A sum of squares for two coupled anharmonic coordinates

(a) A particle in two dimensions has H = −∇² + V with V = x⁴/2 + x²y² + 4y⁴ (ħ²/2m = 1). E₀ is its lowest energy. Enclose E₀ between a sum of squares and a Gaussian.
(b) As in (a), with V = x⁴ + x²y² + 4y⁴.
(c) As in (a), with V = 2x⁴ + x²y² + 4y⁴.

Bounds are rounded outwards (lower ones down, upper ones up). Gaps and percentages come from the rounded numbers as printed.

(a) For any real vector field W, H = ΣAᵢ†Aᵢ + U with Aᵢ = ∂ᵢ + Wᵢ and U = V + div W − |W|². So E₀ ≥ min U.

W = (x, y) has div W = 2 and |W|² = x² + y², so
  U = x⁴/2 + x²y² + 4y⁴ − x² − y² + 2
    = (1/2)(x² + y² − 1)² + 7y⁴/2 + 3/2
and E₀ ≥ 3/2 = 1.5.

W = (x, 5y/3) has div W = 8/3 and |W|² = x² + 25y²/9, so
  U = x⁴/2 + x²y² + 4y⁴ − x² − 25y²/9 + 8/3
    = (1/2)(x² + y² − 1)² + (7/2)(y² − 16/63)² + 2201/1134
and E₀ ≥ 2201/1134 > 1.940.

Upper bound. Let ψ² be Gaussian with variances (α, β) and mean 0, so that its kinetic energy is 1/(4α) + 1/(4β). Here ⟨V⟩ = 3α²/2 + αβ + 12β². With α = 2/5 and β = 1/5, E₀ ≤ (5/8 + 5/4) + (6/25 + 2/25 + 12/25) = 107/40 = 2.675.

So 1.940 ≤ E₀ ≤ 2.675, a gap of 28% of the zero-point energy. Numerically (uncertified) E₀ ≈ 2.6223. On the same scale the lower bounds 1.500 and 1.940 miss it by 43% and 26%, and the upper by 2.0%.

(b) W = (4x/3, 4y/3) has div W = 8/3 and |W|² = 16x²/9 + 16y²/9, so
  U = x⁴ + x²y² + 4y⁴ − 16x²/9 − 16y²/9 + 8/3
    = (x² + y²/2 − 8/9)² + (15/4)(y² − 16/135)² + 2216/1215
and E₀ ≥ 2216/1215 > 1.82.

W = (x, 3y/2) has div W = 5/2 and |W|² = x² + 9y²/4, so
  U = x⁴ + x²y² + 4y⁴ − x² − 9y²/4 + 5/2
    = (x² + y²/2 − 1/2)² + (15/4)(y² − 7/30)² + 491/240
and E₀ ≥ 491/240 > 2.04.

Upper bound. Here ⟨V⟩ = 3α² + αβ + 12β². With α = 2/5 and β = 1/5, E₀ ≤ (5/8 + 5/4) + (12/25 + 2/25 + 12/25) = 583/200 < 2.92.

So 2.04 ≤ E₀ ≤ 2.92, a gap of 31% of the zero-point energy. Numerically (uncertified) E₀ ≈ 2.822. On the same scale the lower bounds 1.82 and 2.04 miss it by 36% and 28%, and the upper by 3.5%.

(c) W = (3x/2, 3y/2) has div W = 3 and |W|² = 9x²/4 + 9y²/4, so
  U = 2x⁴ + x²y² + 4y⁴ − 9x²/4 − 9y²/4 + 3
    = 2(x² + y²/4 − 9/16)² + (31/8)(y² − 27/124)² + 1083/496
and E₀ ≥ 1083/496 > 2.18.

Upper bound. Here ⟨V⟩ = 6α² + αβ + 12β². With α = 3/10 and β = 1/5, E₀ ≤ (5/6 + 5/4) + (27/50 + 3/50 + 12/25) = 949/300 < 3.17.

So 2.18 ≤ E₀ ≤ 3.17, a gap of 32% of the zero-point energy. Numerically (uncertified) E₀ ≈ 3.083. On the same scale the lower bound misses it by 29%, and the upper by 2.8%.